A lower bound from overlapping impurity models for fulminene in the Hubbard model

The molecule is C₂₆H₁₆, with the SMILES c1ccc2c(c1)ccc1c2ccc2c3ccc4ccccc4c3ccc12. Its 26 carbons, numbered in that order, have one π orbital each, and the 31 bonds are 1–2–3–4–5–6, 7–8–…–26, 1–6, 4–10, 5–7, 9–26, 13–26, 14–23 and 17–22. The Hamiltonian is H = −t Σ hᵢⱼ + U Σ nᵢ↑nᵢ↓, where hᵢⱼ = Σσ (c†ᵢσ cⱼσ + h.c.) hops along a bond. Here t = 1 and U = 1.5, so energies are in units of t.

We bound E₀, the lowest energy of this finite lattice model with 26 π electrons, by writing H as small impurity models plus free electrons.

Bounds are rounded outwards (lower ones down, upper ones up, after a tiny safety margin that can shift even round values). Gaps and their percentages come from the printed numbers.

The Hückel levels are ±2.557, ±2.378, ±2.099, ±1.754, ±1.574, ±1.478, ±1.352, ±1.271, ±1 (twice), ±0.715, ±0.695 and ±0.471, so 26 free electrons close a shell below a gap of 0.942. The best determinant found gives −26.941 and a matrix-product state of bond dimension 320 gives E₀ ≤ −27.859. The difference, 0.918, serves as the correlation energy.

Let P be the spin-summed density matrix of free electrons at a temperature τ. For τ = 0.5, the best of seven tried for single atoms, the chemical potential is 0.00 and the occupations, each rounded from its full value, are 1.99, 1.98, 1.97, 1.94, 1.92, 1.90, 1.87, 1.85, 1.76 (×2), 1.61, 1.60, 1.44, 0.56, 0.40, 0.39, 0.24 (×2), 0.15, 0.13, 0.10, 0.08, 0.06, 0.03, 0.02 and 0.01. In P, atom i is tied to just one other orbital, its bath fᵢ ∝ Σ Pᵢⱼcⱼ over j ≠ i. Since 1.5n↑n↓ = 0.75(n − 1)² + 0.75(n − 1), we take from H, for each atom, the two-orbital piece 0.75(nᵢ − 1)² − vΣσ(c†ᵢσfᵢσ + h.c.), with fᵢ normalized. What remains has no interaction, and the lowest energies of all the parts add up to a lower bound, although the fᵢ overlap. A piece's lowest energy is 0.375 − √(0.140625 + 4v²). Below, fᵢ is row i of 100P, rounded and without its smallest entries, for the first of the equivalent atoms; v is tuned; and the slack is the piece's mean in the symmetry-averaged trial state less its bound.

atoms | fᵢ ∝ | v | energy ≥ | slack
1, 19 | 59c₆ + 57c₂ − 15c₄ − 7c₇ + 4c₉ + 3c₁₁ | 0.5 | −0.6931 | 0.035
2, 20 | 58c₃ + 57c₁ − 15c₅ − 6c₁₀ + 5c₈ | 0.45 | −0.6001 | 0.041
3, 21 | 58c₂ + 52c₄ − 17c₆ − 8c₁₁ − 5c₉ − 3c₇ | 0.48 | −0.6557 | 0.041
4, 22 | 52c₃ + 47c₅ + 46c₁₀ − 15c₁ − 13c₈ − 7c₁₂ | 0.51 | −0.7118 | 0.044
5, 17 | 51c₆ + 50c₇ + 47c₄ − 15c₂ − 12c₉ − 5c₁₁ + 3c₁₃ | 0.58 | −0.8442 | 0.039
6, 18 | 59c₁ + 51c₅ − 17c₃ − 8c₈ − 3c₁₀ | 0.42 | −0.5450 | 0.047
7, 16 | 59c₈ + 50c₅ − 13c₁₀ − 7c₁ − 7c₂₆ + 4c₁₂ − 3c₃ | 0.38 | −0.4725 | 0.055
8, 15 | 59c₇ + 51c₉ − 13c₄ − 8c₆ − 7c₂₅ + 5c₂ − 5c₁₃ − 4c₁₁ | 0.45 | −0.6001 | 0.043
9, 14 | 51c₈ + 47c₁₀ + 46c₂₆ − 14c₁₂ − 12c₅ − 7c₂₄ − 5c₃ + 4c₁ | 0.51 | −0.7118 | 0.049
10, 23 | 52c₁₁ + 47c₉ + 46c₄ − 13c₇ − 13c₁₃ − 6c₂ − 5c₂₅ − 3c₆ + 3c₂₃ | 0.52 | −0.7306 | 0.053
11, 24 | 59c₁₂ + 52c₁₀ − 14c₂₆ − 8c₃ − 7c₁₄ − 5c₅ − 4c₈ + 4c₂₄ + 3c₁ | 0.43 | −0.5633 | 0.048
12, 25 | 59c₁₁ + 52c₁₃ − 14c₉ − 7c₄ − 7c₁₅ − 5c₂₃ + 4c₇ − 4c₂₅ | 0.43 | −0.5633 | 0.050
13, 26 | 52c₁₂ + 47c₂₆ + 46c₁₄ − 14c₂₄ − 13c₁₀ − 7c₁₆ − 5c₈ + 3c₅ | 0.49 | −0.6743 | 0.050

The 26 pieces add up to at least −16.7316. H's one-body matrix less theirs has eigenvalues e = ±1.4257, ±1.2166, ±0.9639, ±0.6668, ±0.5888, ±0.4913, ±0.3469, ±0.2876, ±0.1362, ±0.1326, ±0.0489, ±0.0147 and ±0.0009, and the remainder is Σ e(n − 1) over those orbitals. With 26 electrons Σ e(n − 1) is at least −12.642, so E₀ ≥ −12.642 − 16.7316 = −29.3736. The 26 pieces' slacks add up to 1.190, which is 79% of the 1.5146 between this and the upper bound. The pieces take so much hopping that the gap at the Fermi level shrinks from 0.942 to almost nothing in the remainder.

With P unrounded, τ sets how far the baths reach. A piece can also be a bond with its baths (orthogonalized to it and each other), any one-body terms and tuned shares of U. Each bound is found and verified in about 0.2 s for atoms and 1.3 s for bonds, and gaps are shares of the correlation energy.

τ | neighbours' share of Σ Pᵢⱼ², i ≠ j | E₀ ≥ from 26 atoms | gap | E₀ ≥ from 31 bonds | gap
0.1 | 85% | −29.905 | 223% | −28.717 | 93%
0.2 | 87% | −29.644 | 194% | −28.592 | 80%
0.3 | 90% | −29.392 | 167% | −28.480 | 68%
0.5 | 95% | −29.292 | 156% | −28.438 | 63%
0.7 | 97% | −29.513 | 180% | −28.477 | 67%
1 | 99% | −29.949 | 228% | −28.604 | 81%
2 | 99.9% | −30.530 | 291% | −28.813 | 104%

Without baths, the bounds and gaps are −36.692 (962%) for atoms, −34.280 (699%) for bonds, −31.501 (397%) for triples and −29.532 (182%) for connected sets of four. At best, −28.438 ≤ E₀ ≤ −27.859. At other U, the best of those temperatures give:

U | best determinant | E₀ ≤ | τ | E₀ ≥ from atoms | gap | τ | E₀ ≥ from bonds | gap
0.5 | −33.441 | −33.543 | 0.2 | −33.783 | 235% | 0.1 | −33.635 | 90%
1 | −30.191 | −30.598 | 0.3 | −31.373 | 190% | 0.3 | −30.913 | 77%
2 | −23.691 | −25.330 | 0.5 | −27.419 | 127% | 0.7 | −26.139 | 49%
4 | −14.261 | −17.377 | 1 | −21.431 | 130% | 1 | −18.866 | 48%
8 | −7.577 | −9.735 | 2 | −13.957 | 196% | 2 | −11.145 | 65%